Forces and potentials from energy bounds for ¹A₁′, ³E′ and ¹E′ in He₃⁴⁺ beside a charge −1/2 (centred triangle, R = 1.25 bohr)

Two electrons move in the continuum around fixed point charges: He(1), He(2) and He(3) form an equilateral triangle, at a distance R from X at its centre, where R = 1.25. In atomic units Ĥ = h₁ + h₂ + 1/r₁₂, with h = −∇²/2 + (1/2)/r_X − 2/r_He(1) − 2/r_He(2) − 2/r_He(3). Energies omit the Coulomb energy among the centres, −3·1/1.25 + 3·4/2.165 ≈ 3.143. The point group is D3h, with X at (0, 0, 0), He(1) at (1.25, 0, 0), He(2) at (−0.63, 1.08, 0) and He(3) at (−0.63, −1.08, 0). In each of the sectors ¹A₁′ (totally symmetric), ³E′ (transforming like x) and ¹E′, the levels are E₀ ≤ E₁ ≤ …, with each multiplet counted once. What does an enclosure of E₀ prove about the exact state?

Bounds are rounded outwards (lower ones and ρ down, upper ones up), and the factor 2λ + 2c − s is rounded up. Relative widths come from the printed numbers.

Certified lower bounds on the levels of h include −3.702 (1a₁′), −3.304 (1e′), −1.729 (2e′), −1.639 (2a₁′) and −1.353 (3e′). Their sums bound the levels of Ĥ, as the repulsion is positive. Bazley's projection, 1/r₁₂ ≥ (Q r₁₂ Q)⁻¹ with Q spanned by the pairs of 40 orbitals, restores part of it:

sector | some low configurations without repulsion | Bazley's E₀ ≥ | Bazley's E₁ ≥
¹A₁′ | (1a₁′)² −7.404, (1e′)² −6.608, 1a₁′ 2a₁′ −5.341 | −6.790 | −5.678
³E′ | 1a₁′ 1e′ −7.006, 1a₁′ 2e′ −5.431, 1a₁′ 3e′ −5.055 | −6.539 | −4.990
¹E′ | 1a₁′ 1e′ −7.006, (1e′)² −6.608, 1a₁′ 2e′ −5.431 | −6.340 | −5.759

A normalized ψ of K correlated Gaussians has λ = ⟨Ĥ⟩ and r = (Ĥ − λ)ψ. Even with half its kinetic energy, h is certified to stay above −6.5. So with T the electrons' kinetic energy and any s > 0, Ĥ + c ≥ (T + s)/2 for c = 13 + s/2. Given ρ ≤ E₁ and μ ≥ ⟨r|(Ĥ + c)⁻¹|r⟩, the weighted Temple inequality bounds λ − E₀ by ε = μ(ρ + c)/(ρ − λ). Where Bazley's bound on E₀ is closer, ε is the distance to that. The part χ of ψ orthogonal to the exact state lies above ρ and has ⟨χ|Ĥ − E₀|χ⟩ ≤ ε, so ‖χ‖² ≤ b = ε/(ρ − λ) and ⟨χ|T|χ⟩ ≤ τ = 2ε + (2λ + 2c − s)b. By hydrogen's inequality ⟨χ|1/r|χ⟩ ≤ ‖χ‖‖∇χ‖, its 1/r₁₂ is at most √(bτ), and its Σ1/r over both electrons twice that. For an operator A ≥ 0, √⟨A⟩ obeys the triangle inequality, so the exact mean lies between the two values (√⟨ψ|A|ψ⟩ ± √⟨χ|A|χ⟩)², once the larger is divided by 1 − b. Each step is rounded outwards, with μ covering the rounding of λ, and each ± has one more unit in its last digit for the rounding of the root before it. Each Σ1/r is averaged over equivalent centres.

¹A₁′ has ρ = −5.678, s = 2 and c = 14. Some smaller bases give:

K | λ | μ | ε | b | τ | √(T in ψ) ± √τ | exact T
32 | −6.77706 | 0.000435 | 0.00330 | 0.00301 | 0.0441 | 1.791 ± 0.211 | [2.4, 4.1]
64 | −6.777206 | 3.98×10⁻⁵ | 0.000302 | 0.000275 | 0.00403 | 1.7912 ± 0.0636 | [2.98, 3.45]
128 | −6.7772190 | 4.04×10⁻⁶ | 0.0000306 | 2.79×10⁻⁵ | 0.000409 | 1.7912 ± 0.0204 | [3.13, 3.29]

At K = 256 (130 s), λ = −6.77722009 and μ = 7.12×10⁻⁷. Rounding up, ε = 0.00000540, b = 0.00000540/1.09922009 = 4.92×10⁻⁶, τ = 2·0.00000540 + 12.45·4.92×10⁻⁶ = 7.21×10⁻⁵ and √(bτ) = 1.89×10⁻⁵.

A | mean in ψ | its root ± √(bound in χ) | exact mean | relative width
T | 3.208474 | 1.79122 ± 0.00851 | [3.178, 3.240] | 1.9%
1/r₁₂ | 0.544924 | 0.73819 ± 0.00436 | [0.538, 0.552] | 2.6%
Σ1/r_X | 1.729155 | 1.31497 ± 0.00616 | [1.712, 1.746] | 2.0%
Σ1/r_He(1) | 1.899199 | 1.37811 ± 0.00616 | [1.882, 1.917] | 1.8%

³E′ has ρ = −4.99, s = 5 and c = 15.5. Some smaller bases give:

K | λ | μ | ε | b | τ | √(T in ψ) ± √τ | exact T
32 | −6.53368 | 0.000594 | 0.00405 | 0.00263 | 0.0422 | 1.983 ± 0.207 | [3.1, 4.9]
64 | −6.533924 | 7.78×10⁻⁵ | 0.000530 | 0.000344 | 0.00552 | 1.9828 ± 0.0744 | [3.64, 4.24]
128 | −6.5339530 | 1.04×10⁻⁵ | 0.0000708 | 4.59×10⁻⁵ | 0.000736 | 1.9828 ± 0.0273 | [3.82, 4.05]

At K = 256 (110 s), λ = −6.53395659 and μ = 1.45×10⁻⁶. Rounding up, ε = 0.00000988, b = 0.00000988/1.54395659 = 6.40×10⁻⁶, τ = 2·0.00000988 + 12.94·6.40×10⁻⁶ = 0.000103 and √(bτ) = 2.57×10⁻⁵.

A | mean in ψ | its root ± √(bound in χ) | exact mean | relative width
T | 3.93132 | 1.9828 ± 0.0103 | [3.890, 3.973] | 2.1%
1/r₁₂ | 0.461568 | 0.67939 ± 0.00508 | [0.454, 0.469] | 3.2%
Σ1/r_X | 1.623846 | 1.27430 ± 0.00718 | [1.605, 1.643] | 2.3%
Σ1/r_He(1) | 1.956462 | 1.39874 ± 0.00718 | [1.936, 1.977] | 2.1%

¹E′ has ρ = −5.759, s = 2 and c = 14. Some smaller bases give:

K | λ | μ | ε | b | τ | √(T in ψ) ± √τ | exact T
32 | −6.3272 | 0.000953 | 0.0128 | 0.0226 | 0.328 | 2.055 ± 0.574 | [2.1, 7.1]
64 | −6.32756 | 0.000127 | 0.00185 | 0.00326 | 0.0473 | 2.054 ± 0.219 | [3.3, 5.2]
128 | −6.327605 | 1.22×10⁻⁵ | 0.000177 | 0.000312 | 0.00452 | 2.0543 ± 0.0674 | [3.94, 4.51]

At K = 256 (120 s), λ = −6.3276097 and μ = 1.50×10⁻⁶. Rounding up, ε = 0.0000218, b = 0.0000218/0.5686097 = 3.84×10⁻⁵, τ = 2·0.0000218 + 13.35·3.84×10⁻⁵ = 0.000557 and √(bτ) = 0.000147.

A | mean in ψ | its root ± √(bound in χ) | exact mean | relative width
T | 4.22000 | 2.0543 ± 0.0238 | [4.12, 4.32] | 4.7%
1/r₁₂ | 0.51013 | 0.7142 ± 0.0123 | [0.492, 0.528] | 7.1%
Σ1/r_X | 1.57720 | 1.2559 ± 0.0173 | [1.534, 1.622] | 5.6%
Σ1/r_He(1) | 1.97439 | 1.4051 ± 0.0173 | [1.925, 2.024] | 5.0%

The total energy E is E₀ ∈ [λ − ε, λ] plus the centres' own [3.1425, 3.1426]. The virial theorem gives the force on a uniform stretch, −R dE/dR = E + ⟨T⟩:

state | E | E + ⟨T⟩ | dE/dR | the frame tends to
¹A₁′ | [−3.6348, −3.6346] | [−0.4568, −0.3946] | [0.315, 0.366] | shrink
³E′ | [−3.3915, −3.3913] | [0.4985, 0.5817] | [−0.466, −0.398] | expand
¹E′ | [−3.1852, −3.1850] | [0.9348, 1.1350] | [−0.91, −0.74] | expand

The exact means are ordered (with overlapping ones in braces) as follows.
T: ¹A₁′ < ³E′ < ¹E′
1/r₁₂: ³E′ < ¹E′ < ¹A₁′
Σ1/r_X: {¹E′, ³E′} < ¹A₁′
Σ1/r_He(1): ¹A₁′ < {¹E′, ³E′}